A lower bound worked in full for singlet difluorocarbene (CF₂), (4e, 3o)

The model geometry, chosen for the singlet, is C2v, with these bond lengths in Å: each C–F 1.29. Angle: F1–C–F2 105°. H is the Coulomb Hamiltonian of 4 electrons in the 3 natural orbitals of a ¹A₁ CASSCF/cc-pVTZ solution, with 10 inner orbitals (6 a₁, 4 b₂) kept full.

Orbitals (C2v labels; main atomic weights):
1 (b₁): π(C–F); F 2p 84%, C 2p 15%
2 (a₂): nonbonding π; F 2p 100%
3 (b₁): π*(C–F); C 2p 61%, F 2p 11%, non-valence 28%

With E_pq = Σ_σ a†_pσ a_qσ, and leaving out the constant energy of the nuclei and inner orbitals, H = Σ h_pq E_pq + ½ Σ (pq|rs)(E_pq E_rs − δ_qr E_ps). The integrals below, rounded to whole millihartrees (mEh), define this finite model, whose lower bounds say nothing about the continuum. Those not related to them by permutation symmetry are zero.
h₁₁ = −2116, h₂₂ = −2090, h₃₃ = −1248, h₁₃ = 192
(11|11) = 522, (22|22) = 579, (33|33) = 509, (11|22) = 544, (11|33) = 491, (22|33) = 494
(12|12) = 278, (13|13) = 103, (23|23) = 117
(11|13) = −90, (12|23) = −160, (13|22) = −125, (13|33) = −48

Enclose its lowest singlet energy E by a trial state and a certificate short enough to check.

Energy bounds are rounded outwards (lower ones down, upper ones up), and floors on eigenvalues are rounded down. Gaps come from the printed energies.

The determinant Φ with occupations |220⟩ has E₀ = 2h₁₁ + 2h₂₂ + (11|11) + (22|22) + 4(11|22) − 2(12|12) = −5691. These orthogonal functions have its spin:
E₃₂²Φ/2, with coupling to Φ (23|23) = 117, lies −2h₂₂ + 2h₃₃ − (22|22) + (33|33) − 4(11|22) + 4(11|33) + 2(12|12) − 2(13|13) = 1752 above it
E₃₁²Φ/2, with coupling to Φ (13|13) = 103, lies −2h₁₁ + 2h₃₃ − (11|11) + (33|33) − 4(11|22) + 4(22|33) + 2(12|12) − 2(23|23) = 1845 above it
On Φ and these, H − E₀ has the lower triangle [0; 117, 1752; 103, 278, 1845]. The coefficients 1, −0.06, −0.05 give E ≤ −5691 − 11.7523/1.0061 ≤ −5702.68. Full CI, which is numerically exact, gives E ≤ −5702.705, so the correlation energy E₀ − E is 11.705 mEh.

On 4 electrons, H is a sum over pairs of K = (h + h′)/3 + v, where h and h′ act on the pair's two electrons and v is their repulsion. A singlet has on average 3 singlet and 3 triplet pairs. Each costs at least K's lowest eigenvalue for its spin (the D condition). The normalized pair 11 has 2×(−2116)/3 + 522 = −888.7, and 12 has (−2116 − 2090)/3 + 544 ± 278. Here are K's blocks, as rounded lower triangles, each with a floor on its eigenvalues that was proved by exact elimination.
Singlet 11, 13, 22, 33: [−888.7; −36.8, −527.3; 278.0, −226.3, −814.3; 103.0, 22.6, 117.0, −323.0] ≥ −1158.3
Singlet 12, 23: [−580.0; −221.0, −501.7] ≥ −765.3
Triplet 12, 23: [−1136.0; −99.0, −735.7] ≥ −1159.2
Triplet 13: at least −733.4
So E ≥ −3×1158.3 − 3×1159.2 = −6952.5, a gap of 10677% of the correlation energy.

Holes give the Q condition. The full shell has the Fock elements F₁₁ = −2116 + 522 + 2×544 − 278 + 2×491 − 103 = 95, F₂₂ = −2090 + 579 + 2×544 − 278 + 2×494 − 117 = 170, F₃₃ = −1248 + 509 + 2×491 − 103 + 2×494 − 117 = 1011 and F₁₃ = −36, and the energy tr(h + F) = −4178. Its 2 holes have −F for h and the same repulsion, and form one singlet pair.
Singlet 11, 13, 22, 33: [332.00; −76.37, −512.00; 278.00, −226.27, 239.00; 103.00, −16.97, 117.00, −1513.00] ≥ −1524.71
Singlet 12, 23: [557.00; −249.00, −570.00] ≥ −622.57
So E ≥ −4178 − 1524.71 = −5702.71, which is exact but for rounding, since any state of one pair is allowed.